A particle on a graph of six sites and nine bonds with two leads

A particle hops with amplitude −1 along the bonds 1–2, 1–3, 2–4, 2–5, 2–6, 3–4, 3–5, 3–6, 5–6, and along semi-infinite chains: one at site 2 and one at site 4. The graph's sites have energies ε, and the chains' sites 0. Is the bottom of the spectrum, E₀, a bound state below the band edge −2?
  (a) ε = (0, 2, 0, 3, 2, 1)
  (b) ε = (0, 0, −1, 0, 0, 0)
  (c) ε = (1, 0, 0, 0, 0, 0)
  (d) ε = (2, 2, 1, 1, 2, 3)

Bounds are rounded outwards (lower ones down, upper ones up). Percentages come from the rounded numbers as printed.

(a) No hopping is positive, so for any positive ψ, H minus the ratios Hψ/ψ is a sum of squares. The least ratio is therefore a lower bound, even if ψ is not normalizable. Let ψ change by a factor x with each step out along a chain, where the ratio is then −x − 1/x. With x = 3/5 and ψ = (17, 15, 24, 9, 13, 16), Hψ on the graph is
  −15 − 24 = −39, 30 − 17 − 9 − 13 − 16 − 9 = −34, −17 − 9 − 13 − 16 = −55, 27 − 15 − 24 − 27/5 = −87/5, 26 − 15 − 24 − 16 = −29, 16 − 15 − 24 − 13 = −36
The least ratio is −39/17 there and −34/15 outside, so E₀ ≥ −39/17 ≥ −2.2942.

For an upper bound, take x = 3/5 and ψ = (6, 5, 8, 3, 4, 5). A chain at site i has the amplitudes ψᵢx, ψᵢx², …, which add ψᵢ²x²/(1 − x²) to the squared norm and −2ψᵢ²x/(1 − x²) to the energy. Over the chains Σψᵢ² = 34, so ⟨H⟩ = [−2(30 + 48 + 15 + 20 + 25 + 24 + 32 + 40 + 20) + 50 + 27 + 32 + 25 − 34·(15/8)]/[175 + 34·(9/16)] = −3502/1553 ≤ −2.2549. As that is below −2, the particle binds.

Hence −2.2942 ≤ E₀ ≤ −2.2549, a gap of 15% of the trial state's binding energy (2.2549 − 2 = 0.2549). Numerically (uncertified) E₀ ≈ −2.2594, so the lower bound has 89% of the slack.

(b) With x = 1/3 and ψ = (11, 17, 21, 12, 15, 15), Hψ is
  −17 − 21 = −38, −11 − 12 − 15 − 15 − 17/3 = −176/3, −21 − 11 − 12 − 15 − 15 = −74, −17 − 21 − 4 = −42, −17 − 21 − 15 = −53, −17 − 21 − 15 = −53
The least ratio is −53/15 there and −10/3 outside, so E₀ ≥ −53/15 ≥ −3.5334.

For an upper bound, take x = 1/3 and ψ = (4, 7, 8, 5, 6, 6). Over the chains Σψᵢ² = 74, so ⟨H⟩ = [−2(28 + 32 + 35 + 42 + 42 + 40 + 48 + 48 + 36) − 64 − 74·(3/4)]/[226 + 74·(1/8)] = −3286/941 ≤ −3.4920. As that is below −2, the particle binds.

Hence −3.5334 ≤ E₀ ≤ −3.4920, a gap of 2.8% of the trial state's binding energy (3.492 − 2 = 1.492). Numerically E₀ ≈ −3.4988, so the lower bound has 84% of the slack.

(c) With x = 4/11 and ψ = (13, 27, 24, 18, 23, 23), Hψ is
  13 − 27 − 24 = −38, −13 − 18 − 23 − 23 − 108/11 = −955/11, −13 − 18 − 23 − 23 = −77, −27 − 24 − 72/11 = −633/11, −27 − 24 − 23 = −74, −27 − 24 − 23 = −74
The least ratio is −74/23 there and −137/44 outside, so E₀ ≥ −74/23 ≥ −3.2174.

For an upper bound, take x = 1/3 and ψ = (4, 9, 8, 6, 8, 8). Over the chains Σψᵢ² = 117, so ⟨H⟩ = [−2(36 + 32 + 54 + 72 + 72 + 48 + 64 + 64 + 64) + 16 − 117·(3/4)]/[325 + 117·(1/8)] = −8670/2717 ≤ −3.1910. As that is below −2, the particle binds.

Hence −3.2174 ≤ E₀ ≤ −3.1910, a gap of 2.2% of the trial state's binding energy (3.191 − 2 = 1.191). Numerically E₀ ≈ −3.1922, so the lower bound has 95% of the slack.

(d) With x = 1 and ψ = (2, 3, 3, 3, 2, 2), Hψ is
  4 − 3 − 3 = −2, 6 − 2 − 3 − 2 − 2 − 3 = −6, 3 − 2 − 3 − 2 − 2 = −6, 3 − 3 − 3 − 3 = −6, 4 − 3 − 3 − 2 = −4, 6 − 3 − 3 − 2 = −2
The least ratio is −2 there and −2 outside, so E₀ ≥ −2. So nothing binds below the band. Long waves on a chain approach −2, so E₀ = −2.